Temple's bound with a proved gap for a 13-site piece of the square lattice in the Hubbard model

The sites, with one orbital each, lie on a square grid:

 1   2   3
     4   5   6   7
     8   9      10
        11  12  13

The 15 nearest-neighbour bonds are 1–2–3, 4–5–6–7, 8–9, 11–12–13, 2–4, 3–5, 4–8, 5–9, 7–10, 9–11 and 10–13. The Hamiltonian is H = −t Σ hᵢⱼ + U Σ nᵢ↑nᵢ↓, where hᵢⱼ = Σσ (c†ᵢσ cⱼσ + h.c.) hops along a bond. Here t = 1 and U = 1.5, so energies are in units of t.

With six electrons and total spin 0, this finite lattice model has 26,026 multiplets, with energies E₀ ≤ E₁ ≤ …. We bound E₀ from both sides, using only products of the Hamiltonian with vectors.

Bounds are rounded outwards: lower ones (including Temple's ρ) down, and upper ones (the mean energies) up. Differences and percentages come from the printed numbers.

Temple's inequality says that a state with mean energy m and variance σ² gives E₀ ≥ m − σ²/(ρ − m), provided that m < ρ ≤ E₁. It follows from ⟨(H − E₀)(H − ρ)⟩ ≥ 0. A Ritz value for E₁ is an upper bound, so it can't serve as ρ. But the repulsion is positive, so no level Eⱼ falls as U grows, and at U = 0 all are known. The one-electron levels are ±2.6516, ±1.8279, ±1.5211, ±1.2873, ±0.7287, ±0.3541 and 0. Listing their occupations from the lowest up, the free singlets begin:

level | occupations | energy
E₀ | 222 | −12.0012
E₁ | 2211 | −11.7674
E₂ | 2202 | −11.5336
E₃ | 2121 | −11.4606
E₄ | 2112 | −11.2268
E₅ | 22101 | −11.2088
E₆ | 22011 | −10.9750
E₇ | 2022 | −10.9200
E₈ | 21201 | −10.9020
E₉ | 221001 | −10.8342
E₁₀–E₁₁ | 21111 | −10.6682

The free E₁ gives ρ = −11.768, but at U = 1.5 the best trial state has m = −11.1000277, which is above it. So start from E₁₀ ≥ −10.669 and raise U in steps, with the start and the steps planned from the numerical low spectrum up to the final U. Eⱼ ≥ x means that at most j levels lie below x, so finding i of them in a window under x leaves at most j − i below the window, there and at all larger U. Residuals verify each value to 10⁻⁴ (1.1 s in all, without the planning).

U | known | eigenvalues found below that | conclusion
0.2 | E₁₀ ≥ −10.669 | −10.6890, −10.7543, −10.7674, −10.8365 | E₆ ≥ −10.837
0.5 | E₆ ≥ −10.837 | −10.8505, −10.8571 | E₄ ≥ −10.858
0.85 | E₄ ≥ −10.858 | −10.8646 | E₃ ≥ −10.865
1 | E₃ ≥ −10.865 | −10.8711 | E₂ ≥ −10.872
1.45 | E₂ ≥ −10.872 | −10.8852 | E₁ ≥ −10.886

So ρ = −10.886 is valid at U = 1.5, whereas such a chain from E₇ or E₉ is estimated to end near −11.09. The trial states are Lanczos vectors grown from the free ground singlet, which has Σ⟨nᵢ↑nᵢ↓⟩ = 0.0032 + 0.0507 + 0.0254 + 0.0473 + 0.0692 + 0.0371 + 0.1001 + 0.0272 + 0.1052 + 0.0963 + 0.0900 + 0.0575 + 0.0531 = 0.7623, and so m ≈ −12.0012 + 1.5×0.7623. The tridiagonal matrix begins with −10.86, −4.77, −3.65, −1.19, −0.13 on its diagonal and 1.08, 2.53, 4.42, 5.08 beside it. Lehmann's bound is Temple's for the vector of the same Krylov space that makes it highest. Widths are shares of the 0.242 that m gains in all.

Lanczos steps | m ≥ E₀ | σ² | ρ − m | Temple | width | Lehmann | width
0 | −10.858 | 1.16 | −0.028 | no bound | – | no bound | –
1 | −11.042 | 0.183 | 0.156 | −12.22 | 487% | −12.08 | 429%
2 | −11.070 | 0.0856 | 0.184 | −11.54 | 194% | −11.38 | 128%
3 | −11.083 | 0.0463 | 0.197 | −11.32 | 98% | −11.22 | 57%
4 | −11.0897 | 0.0286 | 0.2037 | −11.24 | 62% | −11.155 | 27%
6 | −11.0958 | 0.0112 | 0.2098 | −11.150 | 22% | −11.118 | 9.2%
8 | −11.0982 | 0.00456 | 0.2122 | −11.120 | 9.0% | −11.1056 | 3.1%
10 | −11.0991 | 0.00184 | 0.2131 | −11.1078 | 3.6% | −11.1020 | 1.2%
12 | −11.09959 | 0.000883 | 0.21359 | −11.1038 | 1.7% | −11.1008 | 0.50%
15 | −11.09984 | 0.000301 | 0.21384 | −11.1013 | 0.60% | −11.10018 | 0.14%
20 | −11.100000 | 0.000081 | 0.214000 | −11.10038 | 0.16% | −11.100051 | 0.021%
25 | −11.1000277 | 0.0000078 | 0.2140277 | −11.100065 | 0.015% | −11.100035 | 0.0030%

Taking E₀ ≈ −11.1000277, after three steps the upper bound is off by 0.017 and Temple's by 0.22. The inequality allows the admixed states to sit at ρ, 0.214 above E₀, while their typical excitation energy σ²/(m − E₀) is 0.0463/0.017 ≈ 2.7. The numerical E₁ ≈ −10.861 in place of ρ would narrow Temple's last bracket by a factor of 1.12. Temple's last bound is −11.100065, and Lehmann's best gives −11.100035 ≤ E₀ ≤ −11.1000277. This singlet is nondegenerate, with the next at least 0.2140277 higher.